Temple's bound with a proved gap for a 15-site piece of the square lattice in the Hubbard model

The sites, with one orbital each, lie on a square grid:

             1
 2   3   4   5   6   7   8   9
10  11      12  13      14  15

The 17 nearest-neighbour bonds are 2–3–…–9, 10–11, 12–13, 14–15, 1–5, 2–10, 3–11, 5–12, 6–13, 8–14 and 9–15. The Hamiltonian is H = −t Σ hᵢⱼ + U Σ nᵢ↑nᵢ↓, where hᵢⱼ = Σσ (c†ᵢσ cⱼσ + h.c.) hops along a bond. Here t = 1 and U = 6, so energies are in units of t.

With four electrons and total spin 0, this finite lattice model has 4,200 multiplets, with energies E₀ ≤ E₁ ≤ …. We bound E₀ from both sides, using only products of the Hamiltonian with vectors.

Bounds are rounded outwards: lower ones (including Temple's ρ) down, and upper ones (the mean energies) up. Differences and percentages come from the printed numbers.

Temple's inequality says that a state with mean energy m and variance σ² gives E₀ ≥ m − σ²/(ρ − m), provided that m < ρ ≤ E₁. It follows from ⟨(H − E₀)(H − ρ)⟩ ≥ 0. A Ritz value for E₁ is an upper bound, so it can't serve as ρ. But the repulsion is positive, so no level Eⱼ falls as U grows, and at U = 0 all are known. The one-electron levels are ±2.4808, ±2.1669, ±2.0366, ±1.0999, ±0.7824, ±0.4245 and 0 (three times). Listing their occupations from the lowest up, the free singlets begin:

level | occupations | energy
E₀ | 22 | −9.2954
E₁ | 211 | −9.1651
E₂ | 202 | −9.0348
E₃ | 121 | −8.8512
E₄ | 112 | −8.7209
E₅ | 022 | −8.4070
E₆ | 2101 | −8.2284

The free E₁ gives ρ = −9.166, but at U = 6 the best trial state has m = −8.560867, which is above it. So start from E₆ ≥ −8.229 and raise U in steps, with the start and the steps planned from the numerical low spectrum up to the final U. Eⱼ ≥ x means that at most j levels lie below x, so finding i of them in a window under x leaves at most j − i below the window, there and at all larger U. Residuals verify each value to 10⁻⁴ (0.07 s in all, without the planning).

U | known | eigenvalues found below that | conclusion
0.5 | E₆ ≥ −8.229 | −8.2328 | E₅ ≥ −8.233
2 | E₅ ≥ −8.233 | −8.2483, −8.3281 | E₃ ≥ −8.329
4 | E₃ ≥ −8.329 | −8.3393, −8.3757 | E₁ ≥ −8.376

So ρ = −8.376 is valid at U = 6, whereas such a chain from E₄ or E₅ is estimated to end near −8.82 or −8.58. The trial states are Lanczos vectors grown from the free ground singlet, which has Σ⟨nᵢ↑nᵢ↓⟩ = 0.00180 + 2×0.01031 + 0.03270 + 0.01625 + 0.06737 + 0.03595 + 0.01438 + 0.04902 + 2×0.01746 + 0.00684 + 0.01125 + 0.00860 + 0.01207 = 0.31177, and so m ≈ −9.2954 + 6×0.31177. The tridiagonal matrix begins with −7.42, 2.04, 5.55, 4.53, 1.03 on its diagonal and 3.01, 3.76, 8.45, 4.66 beside it. Lehmann's bound is Temple's for the vector of the same Krylov space that makes it highest. Widths are shares of the 1.14 that m gains in all.

Lanczos steps | m ≥ E₀ | σ² | ρ − m | Temple | width | Lehmann | width
0 | −7.424 | 9.06 | −0.952 | no bound | – | no bound | –
1 | −8.300 | 1.10 | −0.076 | no bound | – | no bound | –
2 | −8.38657 | 0.477 | 0.01057 | −53.6 | 3966% | −49.4 | 3598%
3 | −8.450 | 0.181 | 0.074 | −10.90 | 215% | −10.21 | 154%
4 | −8.477 | 0.172 | 0.101 | −10.18 | 149% | −9.25 | 68%
6 | −8.527 | 0.0903 | 0.151 | −9.13 | 53% | −8.74 | 19%
8 | −8.546 | 0.0257 | 0.170 | −8.70 | 14% | −8.610 | 5.6%
10 | −8.552 | 0.0120 | 0.176 | −8.621 | 6.1% | −8.576 | 2.1%
12 | −8.55702 | 0.008324 | 0.18102 | −8.604 | 4.1% | −8.568 | 0.96%
15 | −8.5599 | 0.00305 | 0.1839 | −8.577 | 1.5% | −8.5635 | 0.32%
20 | −8.56085 | 0.000086 | 0.18485 | −8.56132 | 0.041% | −8.56110 | 0.022%
25 | −8.560867 | 0.0000016 | 0.184867 | −8.560876 | 0.00079% | −8.560872 | 0.00044%

Taking E₀ ≈ −8.560867, after eight steps the upper bound is off by 0.015 and Temple's by 0.14. The inequality allows the admixed states to sit at ρ, 0.185 above E₀, while their typical excitation energy σ²/(m − E₀) is 0.0257/0.015 ≈ 1.7. The numerical E₁ ≈ −8.249 in place of ρ would narrow Temple's last bracket by a factor of 1.69. Temple's last bound is −8.560876, and Lehmann's best gives −8.560872 ≤ E₀ ≤ −8.560867. This singlet is nondegenerate, with the next at least 0.184867 higher.